Γ₈⊗(e + t₂) Jahn–Teller model: third level of a sector

An electronic quartet is coupled to five degenerate vibrations aᵢ through Hermitian 4×4 matrices with ΓᵢΓₖ + ΓₖΓᵢ = 2δᵢₖ. Their number of quanta, N = Σaᵢ†aᵢ, has no cut-off, and in units of one quantum
H = N + 0.4ΣᵢΓᵢ(aᵢ + aᵢ†).
Enclose the third-lowest eigenvalue E among the states that H connects to a state with no quanta.

Bounds are rounded outwards (lower ones down, upper ones up). Gaps come from the printed numbers.

With A = ΣΓᵢaᵢ, anticommutation gives AA† + A†A = 2N + 5. So repeated A† generates a chain from N = 0, along which A†A takes the values 0, 5, 2, 7, 4, …. In this chain d(n) = ⟨n|H|n⟩ and β(n) = ⟨n−1|H|n⟩², counting sites from 0.
d(2j) = 2j, β(2j) = 0.16(2j).
d(2j+1) = 2j + 1, β(2j+1) = 0.16(2j+5).
Thus d = 0, 1, 2, 3, 4, 5, 6, 7, … and β = 0, 0.8, 0.32, 1.12, 0.64, 1.44, 0.96, 1.76, ….

For any weight q > 0, a link can lower the energy by at most qψ(n)² + (β/q)ψ(n−1)², by a completed square. So H ≥ diag R, with R(n) = d(n) − q(n) − β(n+1)/q(n+1) and q(0) = 0. For the tail, q(2j) = 0.25(2j) and q(2j+1) = 0.25(2j+5) give
R(2j) = 2j − 0.25(2j) − 0.64 = 1.5j − 0.64,
R(2j+1) = 2j + 1 − 0.25(2j+5) − 0.64 = 1.5j − 0.89.
Beyond site 6, R(n) ≥ R(7) = 3.61 ≥ x = 1.76, so there the pivots of H − x, eliminated inwards by p(n) = d(n) − x − β(n+1)/p(n+1), are at least q(n). From q(7) = 2.75, rounding down:
p(6): 4.24 − 1.76/2.75 → 3.6
p(5): 3.24 − 0.96/3.6 → 2.973
p(4): 2.24 − 1.44/2.973 → 1.755
p(3): 1.24 − 0.64/1.755 → 0.875
p(2): 0.24 − 1.12/0.875 → −1.04
p(1): −0.76 + 0.32/1.04 → −0.453
p(0): −1.76 + 0.8/0.453 → 0.006
With two negative pivots, Sylvester's law of inertia allows at most two levels below x, so E ≥ 1.76.

Cutting the chain after site 6 can only raise each level (Ritz). At x = 1.763, rounding up:
p(6): 4.237 → 4.237
p(5): 3.237 − 0.96/4.237 → 3.011
p(4): 2.237 − 1.44/3.011 → 1.759
p(3): 1.237 − 0.64/1.759 → 0.874
p(2): 0.237 − 1.12/0.874 → −1.044
p(1): −0.763 + 0.32/1.044 → −0.456
p(0): −1.763 + 0.8/0.456 → −0.008
Three are negative, so E < 1.763.

Likewise, with more digits and enough sites to converge, for levels 1 to 4:
level | uncoupled | lower | upper
1 | 0 | −0.5634 | −0.5633
2 | 1 | 0.9833 | 0.9834
3 | 2 | 1.7613 | 1.7614
4 | 3 | 2.8533 | 2.8534
Levels 2 and 3 stay at least 0.777 apart.

Levels 2 to 4 have the mean spacing D ≈ 0.935. Each row is a separate certificate, whose pivots keep more digits than the worked ones.
last site kept | lower (pivots) | upper (chain cut there) | gap/D | time
2 | 0.61 (tail) | 2.33 | 1.8 | 4 ms
3 | 1.69 | 1.84 | 0.16 | 3 ms
4 | 1.753 | 1.778 | 0.027 | 2 ms
6 | 1.76116 | 1.76145 | 3.1e-4 | 3 ms
7 | 1.761291 | 1.761313 | 2.4e-5 | 3 ms
9 | 1.761305764 | 1.761305796 | 3.4e-8 | 3 ms
(tail): set by the least R further out.

The uncertified eigenvector's largest weights are 48% on site 1, 21% on site 3 and 14% on site 2, with ⟨N⟩ ≈ 1.59.